Bounds on the magnetization curve of the spin-1 Heisenberg antiferromagnet on a bond-depleted hyperkagome lattice, J = (1, 1, 1)

Spins 1 sit on an infinite hyperkagome lattice with 1/4 of its bonds removed. Its 3D cell has six sites (A1 to A3, B1 to B3), and B2(0,0,1) is B2 shifted by (0,0,1) cells. Each cell's nine bonds form three symmetry classes:
class 1, J₁ = 1: A1–B2, A2–B1, A3–B3 (making dimers)
class 2, J₂ = 1: B1–B2(0,0,1), B1–B3(−1,0,0), B2–B3(0,1,0) (making chains)
class 3, J₃ = 1: A1–A2, A1–A3, A2–A3 (making triangles)
H = Σ J Sᵢ·Sⱼ − h Σ Sᶻᵢ counts each bond once, with ħ = 1. Bound the ground-state energy per site e at every h ≥ 0, and the field h* at which all spins become polarized.

Decimal bounds and ranges are rounded outwards (lower ends down, upper ends up). Gaps come from the rounded bounds.

Let c₁, c₂, c₃ be the mean of ⟨S·S⟩ over each class, and m that of ⟨Sᶻ⟩, which by site letter is m = (1/2)m(A) + (1/2)m(B). Then e = (1/2)c₁ + (1/2)c₂ + (1/2)c₃ − hm. A piece with total spin T has Tᶻ ≤ T, so any rising line under its levels, plotted against T, is an operator inequality in Tᶻ. Averaged over the piece's symmetry copies, it holds for these means in any state. S₁, S₂, … are a piece's spins as listed, and a sum of spins shares its letter with its quantum number.

The bond A1–B2 has levels −2, −1, 1 at T = 0, 1, 2, so c₁ ≥ max[−2, m(A) + m(B) − 2, 2m(A) + 2m(B) − 3].
The bond B1–B2(0,0,1) likewise gives c₂ ≥ max[−2, 2m(B) − 2, 4m(B) − 3].
The bond A1–A2 likewise gives c₃ ≥ max[−2, 2m(A) − 2, 4m(A) − 3].
(a) On the triangle {A1, A2, A3}, T = S₁+S₂+S₃ gives S₁·S₂ + S₁·S₃ + S₂·S₃ = (1/2)T(T+1) − 3. Its lowest level for each T is −3, −2, 0, 3 at T = 0, 1, 2, 3, and Tᶻ averages to 3m(A). So
  3c₃ ≥ max[−3, 3m(A) − 3, 6m(A) − 4, 9m(A) − 6].
(b) On the three-arm star {B1, A2, B2(0,0,1), B3(−1,0,0)}, K = S₂+S₃+S₄ and T = S₁+K give S₁·K = (1/2)T(T+1) − (1/2)K(K+1) − 1. Its lowest level for each T is −2, −3, −4, −1, 3 at T = 0, 1, 2, 3, 4, and Tᶻ averages to m(A) + 3m(B). So
  c₁ + 2c₂ ≥ max[−4, 3m(A) + 9m(B) − 10, 4m(A) + 12m(B) − 13].
(c) On the tailed triangle {A1, B2, A2, A3}, K = S₃+S₄, L = S₂+K and T = S₁+L give 2S₁·L + S₃·S₄ = T(T+1) − L(L+1) + (1/2)K(K+1) − 4. Its lowest level for each T is −6, −7, −7, −1, 7 at T = 0, 1, 2, 3, 4, and Tᶻ averages to 3m(A) + m(B). So
  2c₁ + 5c₃ ≥ max[−7, 18m(A) + 6m(B) − 19, 24m(A) + 8m(B) − 25].

Minimizing e under these, with c₁ ≤ 1, c₂ ≤ 1, c₃ ≤ 1, |m(A)| ≤ 1 and |m(B)| ≤ 1, gives a broken line:
h | optimal c₁, c₂, c₃ | optimal m(A), m(B) | e ≥
0 to 1/10 | −2, −1, −3/5 | −1/2, 1/2 | −9/5
1/10 to 7/4 | −16/11, −14/11, −9/11 | 2/11, 4/11 | −39/22 − (3/11)h
7/4 to 3 | −4/3, −4/3, −2/3 | 1/3, 1/3 | −5/3 − (1/3)h
3 to 4 | −1, −1, −1/3 | 1/2, 1/2 | −7/6 − (1/2)h
4 to 5 | −2/3, −1, 0 | 2/3, 1/2 | −5/6 − (7/12)h
5 to 6 | 0, −1, 1 | 1, 1/2 | −(3/4)h
above 6 | 1, 1, 1 | 1, 1 | 3/2 − h
As e is concave in h, and its slope is at least −1, only the corners need proof, each by a positive combination of the inequalities. For example:
  h = 0: e = (1/20)c₁ + (1/4)(c₁ + 2c₂) + (1/10)(2c₁ + 5c₃) ≥ −1/10 − 1 − 7/10 = −9/5
  h = 3: e = (1/2)(c₁ − m(A) − m(B)) + (1/2)(c₂ − 2m(B)) + (1/2)(c₃ − 2m(A)) ≥ −1 − 1 − 2/3 = −8/3
  h = 6: e = (1/2)(c₁ − 2m(A) − 2m(B)) + (1/2)(c₂ − 4m(B)) + (1/2)(c₃ − 4m(A)) ≥ −3/2 − 3/2 − 3/2 = −9/2

Trial states give upper bounds. In the cone state the spins have azimuth 0° at A1, 120° at A2, 240° at A3, 300° at B1, 180° at B2, 60° at B3, advancing by 300°, 300° and 300° per cell along the axes, and one polar angle θ. So e ≤ −(5/4) sin²θ + (3/2) cos²θ − h cos θ, which is least at cos θ = (2/11)h, up to 1.
State 1 has all spins up: c₁ = 1, c₂ = 1, c₃ = 1 and m = 1, so e ≤ 3/2 − h.

The pieces are added one at a time below. Gaps are relative to 1.250, the size of the trial energy at h = 0. The last column is what the inequalities allow once e is at most the trial energy, before that is rounded.
h | e ≥ from bonds | with (a) | with (b) | with (c) | e ≤ | gap | m over its saturated value
0 | −3.000 | −2.500 | −2.000 | −1.800 | −1.250 (cone) | 44% | ≤ 0.48
1 | −3.000 | −2.500 | −2.100 | −2.046 | −1.340 (cone) | 56% | ≤ 0.61
2 | −3.000 | −2.500 | −2.334 | −2.334 | −1.613 (cone) | 58% | ≤ 0.72
3 | −3.000 | −2.667 | −2.667 | −2.667 | −2.068 (cone) | 48% | 0.09 to 0.82
4 | −3.500 | −3.167 | −3.167 | −3.167 | −2.704 (cone) | 37% | 0.23 to 0.90
5 | −4.000 | −3.750 | −3.750 | −3.750 | −3.522 (cone) | 18% | 0.42 to 0.98

Above h = 6 the lower bound equals the polarized state's energy, so h* ≤ 6. The cone is lower than that state up to h = 11/2. Small tilts εu, with u = −3, 2, 2, −4, 4, −4 on A1, A2, A3, B1, B2, B3 and reversed with each step along the first axis, do better. As Σ(uᵢ − uⱼ)² is 121, 192 and 50 by class, they change a cell's energy by ε²/2 times hΣSᵢuᵢ² − ΣJSᵢSⱼ(uᵢ − uⱼ)² = 65h − 363, which is negative for h < 363/65. So 5.584 ≤ h* ≤ 6.000.